The best order of 6 unequal ions in a linear harmonic trap

6 classical particles move on the x axis: 2 of kind A (charge q = 2, trap energy x²), 3 of kind B (charge q = 3, trap energy 1.5x²) and 1 of kind C (charge q = 6, trap energy 3x²). A pair at distance r adds qq′/r. Find the order in the ground state, and enclose its energy E₀.

Bounds, including the cost of other orders, are rounded outwards (lower ones down, upper ones up), and the closest rival's energy down and its slack up. Percentages come from the printed bounds.

Clusters first. Write each trap energy as kx²/2. The k total 19, so Lagrange's identity bounds the trap energy below by Σ_pairs kk′r²/38, and each pair can be minimized alone.
pair | number | energy | best r | minimum
AA | 1 | (2/19)r² + 4/r | 2.668 | 2.2485
AB | 6 | (3/19)r² + 6/r | 2.668 | 3.3728
AC | 2 | (6/19)r² + 12/r | 2.668 | 6.7456
BB | 3 | (9/38)r² + 9/r | 2.668 | 5.0592
BC | 3 | (9/19)r² + 18/r | 2.668 | 10.1184
So E₀ ≥ 81.50. The sum of a triple's three such pair energies has the minimum (certified as below) ABA 9.915 (×3), ACA 16.872 (×1), ABB 13.076 (×6), ACB 21.844 (×6), BBB 16.934 (×1), BCB 27.580 (×3). Each pair lies in 4 triples, and dividing the total by 4 gives E₀ ≥ 88.95. The 15 clusters of 4, divided by 6, give 95.38. The 6 clusters of 5, divided by 4, give 100.33.

In a fixed order each pair energy is convex in x′ − x, so it lies above its tangent at trial positions, a constant force qq′/r². The particles then decouple. With G the net force on one from the others, minimizing kx²/2 − Gx gives E ≥ E_trial − Σ (kx − G)²/(2k) for that whole order. Take ABBCBA at −3.24, −2.05, −0.9, 0.5, 1.98, 3.2. For each later particle, a row gives the distance, the pair energy and the force on that particle.
A₁ | 1.19, 5.042, 4.237 | 2.34, 2.5641, 1.096 | 3.74, 3.2086, 0.858 | 5.22, 1.1494, 0.22 | 6.44, 0.6211, 0.096
B₂ | 1.15, 7.8261, 6.805 | 2.55, 7.0588, 2.768 | 4.03, 2.2333, 0.554 | 5.25, 1.1429, 0.218
B₃ | 1.4, 12.8571, 9.184 | 2.88, 3.125, 1.085 | 4.1, 1.4634, 0.357
C₄ | 1.48, 12.1622, 8.218 | 2.7, 4.4444, 1.646
B₅ | 1.22, 4.918, 4.031
particle | G | kx | slack
A₁ | −6.507 | −6.48 | 0.00018
B₂ | −6.108 | −6.15 | 0.00029
B₃ | −2.725 | −2.7 | 0.00010
C₄ | 2.946 | 3 | 0.00024
B₅ | 6.046 | 5.94 | 0.0019
A₆ | 6.348 | 6.4 | 0.00068
The rows' pair energies sum to 12.5852 + 18.2611 + 17.4455 + 16.6066 + 4.918, and the trap adds 34.8870. The minimum for ABBCBA is therefore in [104.7000, 104.7034].

trial for ABBCBA | lower | upper | gap/E₀
equal spacing 1.3 from −3.35, matched to the equilibrium | 99.7 | 105.4 | 5.4%
equilibrium rounded to 0.1 | 104.48 | 104.73 | 0.24%
equilibrium rounded to 0.01 | 104.7000 | 104.7034 | 0.0032%
equilibrium rounded to 0.001 | 104.702978 | 104.703051 | 7.0×10⁻⁵%
Measured from the final upper bound, the cluster bounds leave 22%, 15%, 8.9% and 4.2%.

The closest rival, AABCBB, taken at −3.29, −2.26, −1.22, 0.18, 1.63, 2.92, has the unbalanced forces 0.009, 0.107, −0.209, 0.157, 0.015, −0.05, so it can't go below its energy less its slack, 104.999 − 0.013 = 104.986. Certifying all 30 orders (up to reflection) at their equilibria, in interval arithmetic, took 0.03 s. The table has the lowest 14 and the highest two.
rank | order | spacings | E, at least
1 | ABBCBA | 1.19, 1.15, 1.40, 1.48, 1.21 | 104.703043
2 | AABCBB | 1.03, 1.03, 1.41, 1.45, 1.29 | 104.998
3 | ABBCAB | 1.19, 1.15, 1.40, 1.32, 1.13 | 105.089
4 | ABACBB | 1.19, 1.01, 1.25, 1.44, 1.28 | 105.147
5 | ABCBAB | 1.21, 1.48, 1.39, 1.00, 1.10 | 105.152
6 | AACBBB | 1.06, 1.36, 1.39, 1.12, 1.26 | 105.166
7 | ABCABB | 1.21, 1.48, 1.24, 0.98, 1.26 | 105.259
8 | ABBBCA | 1.18, 1.13, 1.08, 1.40, 1.58 | 105.488
9 | BABCAB | 1.10, 1.00, 1.39, 1.31, 1.13 | 105.540
10 | AABBCB | 1.02, 1.01, 1.08, 1.39, 1.65 | 105.566
11 | BAACBB | 1.10, 0.86, 1.24, 1.44, 1.28 | 105.621
12 | BACABB | 1.13, 1.31, 1.24, 0.98, 1.26 | 105.648
13 | ABBACB | 1.18, 1.12, 0.94, 1.23, 1.64 | 105.77
14 | ABABCB | 1.18, 0.98, 0.94, 1.38, 1.65 | 105.78
29 | BBBAAC | 1.25, 1.08, 0.91, 0.80, 1.28 | 108.02
30 | BBAABC | 1.24, 0.94, 0.78, 0.91, 1.44 | 108.13
The first equilibrium's energy is at most 104.703044. So 104.703043 ≤ E₀ ≤ 104.703044, and the ground state is ABBCBA. Any inequivalent order costs at least 0.29 more, about 0.28% of E₀.